Heat-bath dynamics of the paths of a 3-state Markov chain

A doubly infinite sequence of the letters a, b, c is a stationary Markov chain, whose transition matrix is [[1,2,1], [2,1,1], [2,1,1]]/4. At rate 1 each site is redrawn given all the others. Bound the generator's gap Δ in equilibrium.

All bounds are rounded outwards (lower ones down, upper ones up). The percentage width comes from the printed bounds, as does the percentage after “at least”, which is rounded down.

Minus the generator is H = Σhᵢ, with projectors hᵢ = 1 − (conditional average over site i). In each context, with a dot for that site, the odds of a:b:c are
1:4:2 in a·a
2:2:1 in a·b
1:2:1 in a·c
1:1:1 in b·a c·a
4:1:1 in b·b c·b
2:1:1 in b·c c·c

Path coupling gives Δ ≥ κ if a one-site difference between two copies always heals faster, by κ, than it spreads. The difference heals at rate 1, and spreads at the total variation by which it shifts a neighbour's law. When the site beyond is a, b, c, that is:
difference | left | right | worst total
a/b | 9/35, 1/3, 1/3 | 5/21, 4/15, 1/4 | 3/5
a/c | 3/28, 1/6, 1/6 | 5/21, 4/15, 1/4 | 13/30
b/c | 3/20, 1/6, 1/6 | 0, 0, 0 | 1/6
So κ = 1 − 3/5 = 2/5.

H² is H plus anticommutators, and only nearby ones can be negative. They obey {hᵢ,hⱼ} ≥ −c(hᵢ + hⱼ), with c the largest canonical correlation below 1 between the two sites, given the rest. The leading cases, one for each nonzero value:
context | joint weights | c²
a··a | [[1,4,2], [4,4,4], [2,2,2]] | 11/196
a··b | [[2,2,1], [8,2,2], [4,1,1]] | 89/1400
a··c | [[1,2,1], [4,2,2], [2,1,1]] | 9/140
b··a | [[1,4,2], [1,1,1], [1,1,1]] | 1/14
b··b | [[4,4,2], [4,1,1], [4,1,1]] | 1/12
So c ≤ 0.289: H² ≥ (1 − 2c)H gives Δ ≥ 0.422.

The transfer matrix on a, b, c is [[1,2,1], [2,1,1], [2,1,1]]/4. From (4x + 1)x(x − 1) = 0 its top eigenvalue is 1, with left vector (8, 7, 5) and right (1, 1, 1). So P(aa) = 1/10, P(ab) = 1/5, P(ac) = 1/10, P(ba) = 7/40, P(bb) = 7/80, P(bc) = 7/80, P(ca) = 1/8, P(cb) = 1/16, P(cc) = 1/16.

Upper bounds. A test function Σₓe^(ikx)uₓ gives Δ ≤ f/S, its Dirichlet form over its variance, per site. Below, [w] is 1 where the string w occurs and 0 elsewhere. For u = [a] − [b] at k = π, f sums probability × rate × |change|² over one direction of each move that contributes: a(b→a)a 1/10 × 1/7 × 4; a(b→a)b 1/20 × 2/5 × 4; a(b→a)c 1/20 × 1/4 × 4; a(c→a)a 1/20 × 1/7 × 1; a(c→a)b 1/40 × 2/5 × 1; a(c→a)c 1/40 × 1/4 × 1; a(c→b)a 1/20 × 4/7 × 1; a(c→b)b 1/40 × 2/5 × 1; a(c→b)c 1/40 × 1/2 × 1; b(b→a)a 7/160 × 1/3 × 4; b(b→a)b 7/320 × 2/3 × 4; b(b→a)c 7/320 × 1/2 × 4; b(c→a)a 7/160 × 1/3 × 1; b(c→a)b 7/320 × 2/3 × 1; b(c→a)c 7/320 × 1/2 × 1; b(c→b)a 7/160 × 1/3 × 1; b(c→b)b 7/320 × 1/6 × 1; b(c→b)c 7/320 × 1/4 × 1; c(b→a)a 1/32 × 1/3 × 4; c(b→a)b 1/64 × 2/3 × 4; c(b→a)c 1/64 × 1/2 × 4; c(c→a)a 1/32 × 1/3 × 1; c(c→a)b 1/64 × 2/3 × 1; c(c→a)c 1/64 × 1/2 × 1; c(c→b)a 1/32 × 1/3 × 1; c(c→b)b 1/64 × 1/6 × 1; c(c→b)c 1/64 × 1/4 × 1. S is the Fourier sum of the covariances at all distances. The best few distinct bounds from each length of string, with k the best multiple of π/2 or π/3 for each u:
u | mean | covariance at distance 0, 1, … | k | S | f | Δ ≤
[a] | 2/5 | 6/25, −3/50, 3/200 | π | 2/5 | 1163/5600 | 0.520
[b] | 7/20 | 91/400, −7/200, 7/800 | π | 77/240 | 2321/11200 | 633/980
[a] − [b] | 1/20 | 299/400, −19/100, 19/400 | π | 301/240 | 1447/2240 | 0.516
[a] − [c] | 3/20 | 251/400, −17/200, 17/800 | π | 41/48 | 0.576 | 0.675
[ab] | 1/5 | 4/25, −1/25, 1/100 | π | 4/15 | 61/280 | 183/224
[ba] | 7/40 | 231/1600, −49/1600, 21/1600 | π | 77/320 | 453/2240 | 453/539
[aba] | 1/10 | 9/100, −1/100, 3/200 | π | 3/20 | 407/2800 | 407/420
[bab] | 7/80 | 511/6400, −49/6400, 91/6400 | π | 497/3840 | 0.137 | 1.06
Optimizing u on 2, 3, 4, 5 sites (6, 18, 54, 162 parameters, 0.2 s) gives Δ ≤ 0.50140, 0.50113, 0.50113, 0.50113 at k = π.

Lower bounds. Let εₘ be the least nonzero level of m consecutive terms with the worst fixed boundary. Terms more than 1 apart commute, so their products are ≥ 0, and ‖h‖ ≤ 1. Squaring the block and adding its translates, as Knabe did, then gives Δ ≥ (mεₘ − 1)/(m − 1). Gosset and Mozgunov's weights j(m + 1 − j) on the terms give (35/32)(ε₅ − 1/7) at m = 5. A semidefinite program also finds a γ for which H² − γH splits into positive m-term pieces and positive distant products, so Δ ≥ γ.
m | largest matrix | εₘ ≥ | that boundary | Knabe | Gosset–Mozgunov | unknowns in the program | γ | seconds
2 | 9 | 0.7113 | b…b | 0.4226 | 0.4226 | 27 | 0.4968 | 0.07
3 | 27 | 0.6211 | b…c | 0.431 | 0.445 | 324 | 0.50058 | 0.2
4 | 81 | 0.5794 | b…c | 0.4392 | 0.451 | – | not run | 0.03
5 | 243 | 0.5562 | b…c | 0.445 | 0.452 | – | not run | 0.4

So 0.50058 ≤ Δ ≤ 0.50113, a width of 0.11% of the upper bound. The level ε₅ exceeds Δ by at least 10%.